Three bosons in a box with a barrier, in one dimension

Three bosons (ħ = m = 1) move in the continuum between hard walls at x = ±5, in the potential v(x) = 2χ[−0.25, 0.25], where χ is 1 on its interval and 0 elsewhere. They have the softened dipolar repulsion w(r) = 2/(r² + 1)^(3/2). E is the lowest level, and E′ the second level.

Bounds, including those on w, one-particle levels and Onsager's cost, are rounded outwards (lower ones down, upper ones up). Tabulated gaps come from the printed numbers.

The lowest one-particle levels are:
orbital | free wavenumber | energy to first order in v | certified at least
1 | (1/10)π | 0.049 + 0.200 | 0.147
2 | (1/5)π | 0.197 + 0.002 | 0.198
3 | (3/10)π | 0.444 + 0.196 | 0.610
4 | (2/5)π | 0.790 + 0.006 | 0.795
5 | (1/2)π | 1.234 + 0.190 | 1.424
Dropping w gives E ≥ 3 × 0.147 = 0.441, and w ≥ w(10) ≥ 0.001 for each of three pairs raises that to 0.444.

Onsager: w is positive definite, so the three particles with countercharges 0.5, 0.6 and 0.5 at −3, 0 and 3 have energy ≥ 0, self-terms included. In place of their repulsion, v gains 0.5w(|x + 3|) + 0.6w(|x|) + 0.5w(|x − 3|), at a cost of ½(3 + 0.5² + 0.6² + 0.5²)w(0) + 0.6w(3) + 0.25w(6) ≤ 3.901. The new levels give E ≥ 3 × 0.781 − 3.901 = −1.558, worse than dropping w.

A preliminary trial state gives E ≤ 1.15. Bazley's inequality w ≥ P[P(w + c)⁻¹P]⁻¹P − c holds for any projection P and shift c > 0. If P keeps the orbital products with energy under the cutoff 1.15 + 3c, all others stay at or above 1.15, and a finite matrix gives the bound. Projected singly, the pairs in the orbitals (1,1,1), even or odd under exchange, would trade means for harmonic means:
pair | number | ⟨w⟩ | 1/⟨1/(w + 0.2)⟩ − 0.2
(1,1) even | 3 | 0.461 | 0.152
First order is about 0.441 + 3 × 0.461 ≈ 1.824. The cutoff 1.75 keeps 16 states and gives 1.093. The best trial state's main configurations in the first eight orbitals have these uncertified weights.
orbitals | energy | in that matrix's lowest state | in the best trial state
(1,1,1) | 3 × 0.147 = 0.441 | 0.6351 | 0.5811
(1,2,2) | 0.147 + 2 × 0.198 = 0.543 | 0.2247 | 0.2013
(2,3,4) | 0.198 + 0.610 + 0.795 = 1.603 | 0.0410 | 0.0509
(1,3,3) | 0.147 + 2 × 0.610 = 1.367 | 0.0291 | 0.0381
(2,2,5) | 2 × 0.198 + 1.424 = 1.820 | left out | 0.0255
(1,1,3) | 2 × 0.147 + 0.610 = 0.904 | 0.0308 | 0.0250
(1,4,4) | 0.147 + 2 × 0.795 = 1.737 | 0.0160 | 0.0207
all others | – | 0.0233 | 0.0574

Rayleigh–Ritz gives upper bounds, and gaps are relative to w's effect, 0.703.
c | cutoff | states | lower | upper | gap | time
0.2 | 1.75 | 16 | 1.09 | 1.23 | 20% | 40 ms
0.7 | 3.25 | 44 | 1.134 | 1.149 | 2.1% | 40 ms
2 | 7.15 | 154 | 1.14323 | 1.14385 | 0.088% | 60 ms
5 | 16.15 | 529 | 1.143613 | 1.143684 | 0.010% | 0.18 s
10 | 31.15 | 1407 | 1.143622 | 1.143680 | 0.0083% | 1.2 s
At the fixed cutoff 16.15, c = 0.25 gives 1.143531, c = 2.5 gives 1.143602, c = 5 gives 1.143613 and c = 5.5 gives only the omitted states' 16.15 − 3 × 5.5 = −0.35. Altogether 1.143622 ≤ E ≤ 1.143680. Even without w, the enclosures of the orbital energies would leave a gap of 5.0×10⁻⁵.

The same method encloses the other states.
state | bound without w | main orbitals and weight | lower | upper | minus E
second level | 0.492 | (2,2,2), 58% | 1.320514 | 1.320531 | [0.176834, 0.176909]
third level | 0.543 | (1,2,4), 33% | 1.758946 | 1.759009 | [0.615266, 0.615387]

Other repulsions give:
w | E | E′ − E
0.2/(r² + 1)^(3/2) | [0.55230, 0.55236] | [0.09894, 0.09904]
0.5/(r² + 1)^(3/2) | [0.68479, 0.68486] | [0.11476, 0.11488]
1/(r² + 1)^(3/2) | [0.86977, 0.86986] | [0.13559, 0.13574]
3/(r² + 1)^(3/2) | [1.33551, 1.33559] | [0.21052, 0.21063]